Bounds on BeHeH⁵⁺ (isosceles triangle with apex angle 90°, R = 2 bohr) carried over from other molecules

Two electrons move in the continuum around fixed nuclei: He and H are each a distance R from Be, at an angle of 90°, where R = 2. In atomic units Ĥ = h₁ + h₂ + 1/r₁₂, with h = −∇²/2 − 2/r_He − 4/r_Be − 1/r_H. Energies omit the nuclear repulsion, 4/2 + 8/2 + 2/2.828 ≈ 6.707. The point group is Cs, with He at (1.46, 0, 0), Be at (−0.50, −0.39, 0) and H at (−0.90, 1.57, 0). How well do certified results for other charges and sizes bound the energy E of its lowest singlet and triplet, with no new integral?

Bounds are rounded outwards (lower ones down, upper ones up), with L/κ and its weighted sum rounded down. Percentages come from the printed numbers.

Let another molecule have the certified lower bound L, and fit on some of these centres when enlarged κ times. Scaling gives κT − ΣZ/r + 1/r₁₂ ≥ L/κ with its charges Z, where T is the kinetic energy. From a library of solved molecules of comparable charge and size, a linear program picks some, with weights w that use no more repulsion than Ĥ has (Σw ≤ 1), and leave a share t = 1 − Σwκ ≥ 0 of T. If charges totalling z are missing once w is rounded down, they and tT are bounded like a hydrogenic atom, which costs z²/t for singlets and 5z²/(8t) for triplets. Then E is at least Σ wL/κ less that cost. Each row names a molecule, its charges and the centres that it is put on, and κ is the first two centres' distance here over that in the molecule (rounded up if irrational). The linear program is run with molecules of up to two and then three centres, and a run is left out if it closes under a tenth of the remaining gap to the direct upper bound below.

singlets of diatomics | L | κ | Z at He | Z at Be | Z at H | L/κ | w
BeLi⁵⁺ (4, 3) on Be, He | −16.677 | 2/2 = 1 | 3 | 4 | 0 | −16.677 | 2/3
BeLi⁵⁺ (4, 3) on Be, H | −16.677 | 2/2 = 1 | 0 | 4 | 3 | −16.677 | 1/3
weighted sum |  | 1 | 2 | 4 | 1 | −16.6770 | 1

No charge is missing, so E ≥ −16.6770. From above, the library's best singlet trial function for this shape, that of BeH₂⁴⁺ (1, 4, 1) on He, Be, H, with κ = 1, has T ≤ 13.645, 1/r₁₂ ≤ 2.190 and Σ1/r ≥ 1.003 at He/H and 7.371 at Be, so E ≤ 13.645 + (2.190 − 3·1.003 − 4·7.371) ≤ −16.658.

triplets of diatomics | L | κ | Z at He | Z at Be | Z at H | L/κ | w
BeLi⁵⁺ (4, 3) on Be, He | −15.518 | 2/2 = 1 | 3 | 4 | 0 | −15.518 | 2/3
BeLi⁵⁺ (4, 3) on Be, H | −15.518 | 2/2 = 1 | 0 | 4 | 3 | −15.518 | 1/3
weighted sum |  | 1 | 2 | 4 | 1 | −15.5180 | 1

No charge is missing, so E ≥ −15.5180.

triplets of up to three centres | L | κ | Z at He | Z at Be | Z at H | L/κ | w
BHe₂⁷⁺ (2, 5, 2) on He, Be, H | −21.176 | 2/1.5 = 4/3 | 2 | 5 | 2 | −15.882 | 0.5
LiHe³⁺ (3, 2) on Be, He | −7.841 | 2/3 = 2/3 | 2 | 3 | 0 | −11.762 | 0.5
weighted sum |  | 1 | 2 | 4 | 1 | −13.8220 | 1

No charge is missing, so E ≥ −13.8220. From above, the library's best triplet trial function for this shape, that of LiHeH⁴⁺ (2, 3, 1) on He, Be, H, with κ = 1, has T ≤ 6.623, 1/r₁₂ ≤ 0.526 and Σ1/r ≥ 2.501 at He, 3.546 at Be and 0.871 at H, so E ≤ 6.623 + (0.526 − 2·2.501 − 4·3.546 − 0.871) ≤ −12.908.

Solving this system directly shows the losses. In brackets is each bound's distance from the direct upper bound, relative to the ionization energy (the ion's ground energy, from a separate trial function, less this level's upper bound: −9.503 + 16.664 = 7.161 for ¹A′, −9.503 + 13.427 = 3.924 for ³A′):

spin | direct enclosure | direct, without electron repulsion | carried lower bounds | carried upper bound
singlet | [−16.6647756, −16.6647454] | −19.010 (33%) | −16.6770 (0.17%) | −16.658 (0.094%)
triplet | [−13.427664, −13.427484] | −14.030 (15%) | −15.5180 (53%), −13.8220 (10%) | −12.908 (13%)

The carried bounds alone put the triplet at least 2.8360 above the singlet.